The 5fδ level of CB¹⁰⁺ at R = 1.5 bohr

An electron in ℝ³ has H = −½Δ − 6/r_A − 5/r_B in atomic units, with A and B fixed 1.5 apart. In ξ = (r_A+r_B)/1.5 and η = (r_B−r_A)/1.5, 5fδ has axial angular momentum m = 2, one node in ξ and one node in η. We enclose the 5fδ eigenvalue E.

Bounds are rounded outwards (lower ones down, upper ones up). Gaps and percentages come from the printed numbers, unless stated otherwise.

At R = 0 the level is the 5f state of charge 11, at −121/50. 4dδ and 5fδ never cross, so at large R they end at −9/8 (n = 4 on A) and −25/32 (n = 4 on B), 5fδ with parabolic numbers n₁ = 1, n₂ = 0.

With E = −(8/9)p², 2r_Ar_B(H−E) splits into
X = −∂(ξ²−1)∂ + 4/(ξ²−1) + p²(ξ²−1) − 16.5ξ on ξ > 1 and Y = −∂(1−η²)∂ + 4/(1−η²) + p²(1−η²) − 1.5η on |η| < 1.
Let α be X's second eigenvalue, and β Y's second. Both grow with p, and they cancel at the p of 5fδ. So any p and λ with α ≥ λ ≥ −β prove E ≥ −(8/9)p², and the reverse inequalities prove the reverse.

For a lower bound take p = 1.625 and λ = −13.7, and put ν = 16.5/2p = 66/13 and x = 3.25(ξ−1). Expand in Laguerre functions, f = x e^(−x/2) Σ cₖLₖ⁽²⁾(x), whose squared norms go as the binomials C(k+2,2). X is the diagonal 6.5(k+3/2) − ν(ν−1) − 16.5, plus D†D with D = x d/dx + x/2 − 53/13, minus 6.5/(x+6.5). D†D is a sum of squares that link neighbouring k. The last term is −1 plus more squares, since f²x/(x+6.5) is the minimum of (f−d)² + xd²/6.5 over a second series d with coefficients dₖ. Dropping the squares that reach k ≥ 4 can only lower X + 13.7. It leaves a diagonal tail ≥ 11.2 and this form, exact in the proof and rounded here:
−14.75c₀² − 24.74c₁² − 10.49c₂² + 47.52c₃² + (3.077c₀ + 3c₁)² + 3(2.077c₁ + 4c₂)² + 6(1.077c₂ + 5c₃)² + (c₀ − d₀)² + 3(c₁ − d₁)² + 6(c₂ − d₂)² + 10(c₃ − d₃)² + 0.4615(d₀ − d₁)² + 1.846(d₁ − d₂)² + 4.615(d₂ − d₃)².
Gaussian elimination, here and below on the exact form, gives the pivots 1.46 (d₀), −4.96 (c₀), 5.18 (d₁), 14.9 (c₁), 11.7 (d₂), 7.44 (c₂), 12.5 (d₃), 66.2 (c₃). Each negative one counts an eigenvalue under λ, and with one negative pivot, α ≥ −13.7.

On series Σ (2l+1)uₗPₗ⁽²⁾(η) of associated Legendre functions, Y − 13.7 has the form Σ C(l+2,4)[(2l+1)(l²+l−15.2)uₗ² + 1.5(l+3)(uₗ−uₗ₊₁)² + 2.640625(l+3)(l+4)(uₗ−uₗ₊₂)²/(2l+3)]. Dropping the squares that reach l ≥ 7 leaves a tail ≥ 40.8 and this symmetric 5×5 band matrix:
l | diagonal | to l+1 | to l+2 | pivot
2 | −27.18 | −7.5 | −11.32 | −27.2
3 | 2.115 | −45 | −61.61 | 4.18
4 | 1063 | −157.5 | −201.6 | 649
5 | 6337 | −420 | – | 4506
6 | 25010 | – | – | 24850
With one negative pivot, β ≥ 13.7 and E ≥ −(8/9)(1.625)² ≥ −2.348.

For an upper bound keep every square, but set the coefficients with k ≥ 4 or l ≥ 7 to zero, which can only raise α and β. At p = 1.615, λ = −13.8 and ν = 1650/323, X + 13.8 gives
−15.00c₀² − 25.61c₁² − 12.46c₂² + 43.83c₃² + (3.108c₀ + 3c₁)² + 3(2.108c₁ + 4c₂)² + 6(1.108c₂ + 5c₃)² + 10(0.1084c₃)² + (c₀ − d₀)² + 3(c₁ − d₁)² + 6(c₂ − d₂)² + 10(c₃ − d₃)² + 0.4644(d₀ − d₁)² + 1.858(d₁ − d₂)² + 4.644(d₂ − d₃)² + 9.288d₃²,
with pivots 1.46 (d₀), −5.02 (c₀), 5.19 (d₁), 14.6 (c₁), 11.7 (d₂), 3.77 (c₂), 21.5 (d₃), −89.5 (c₃), so α < −13.8. Y − 13.8 gives Σ C(l+2,4)[(2l+1)(l²+l−15.3)uₗ² + 1.5(l+3)(uₗ−uₗ₊₁)² + 2.608225(l+3)(l+4)(uₗ−uₗ₊₂)²/(2l+3)]:
l | diagonal | to l+1 | to l+2 | pivot
2 | −27.82 | −7.5 | −11.18 | −27.8
3 | −2.141 | −45 | −60.86 | −0.120
4 | 1047 | −157.5 | −199.2 | 15788
5 | 6803 | −420 | – | 9291
6 | 26957 | – | – | 26952
With 2 negative pivots, β < 13.8 and E < −2.318.

Keeping N Laguerre and L Legendre terms, and tuning p, gives these bounds on E. The spreads are the distances between the two bounds on α, and on β, at the true p.
N | L | α spread | β spread | lower | upper | gap/(−E) | time
0 | 0 | – | – | −3.55 | none | – | 8 ms
3 | 3 | 0.3 | 2 | −2.54 | −2.30 | 10% | 10 ms
4 | 5 | 0.0001 | 0.002 | −2.33215 | −2.33198 | 0.0073% | 9 ms
4 | 7 | 0.0001 | 3×10⁻⁷ | −2.331994 | −2.331983 | 0.00047% | 7 ms
5 | 7 | 2×10⁻⁶ | 3×10⁻⁷ | −2.33198936 | −2.33198917 | 8.1×10⁻⁶% | 7 ms
The first row, with no squares, solves 10p + 8.25/p − 68.0625/p² = 7. With long cuts but one whole group of squares omitted, the bound is −3.03 without D†D (30% too low), −2.53 without p²(1−η²) (8.5% too low), −2.49 without 1.5(1−η) (6.8% too low) and −2.372 without the differences of the dₖ (1.7% too low).

Uncertified, the eigenfunctions of X and Y for 5fδ have ⟨ξ⟩ = 2.714, ⟨ξ²⟩ = 9.293, ⟨η⟩ = −0.010 and ⟨η²⟩ = 0.342. So ⟨1/r_A⟩ = (4/3)(2.714 − 0.010)/(9.293 − 0.342) = 0.403, ⟨1/r_B⟩ = (4/3)(2.714 + 0.010)/(9.293 − 0.342) = 0.406. Their unrounded values give ⟨−½Δ⟩ = 2.11 and, by the virial theorem, dE/dR = 0.15.

Changing the number of η nodes from 1, cuts that reach a gap of 0.01% before rounding give:
level | ξ, η nodes | p | N | L | E
4dδ | 1, 0 | 1.8 | 4 | 5 | [−2.9597, −2.9596]
5fδ | 1, 1 | 1.6 | 4 | 5 | [−2.3322, −2.3319]
6gδ | 1, 2 | 1.4 | 5 | 6 | [−1.7095, −1.7094]
7hδ | 1, 3 | 1.2 | 6 | 6 | [−1.2562, −1.2560]
8iδ | 1, 4 | 1.0 | 7 | 7 | [−0.95602, −0.95598]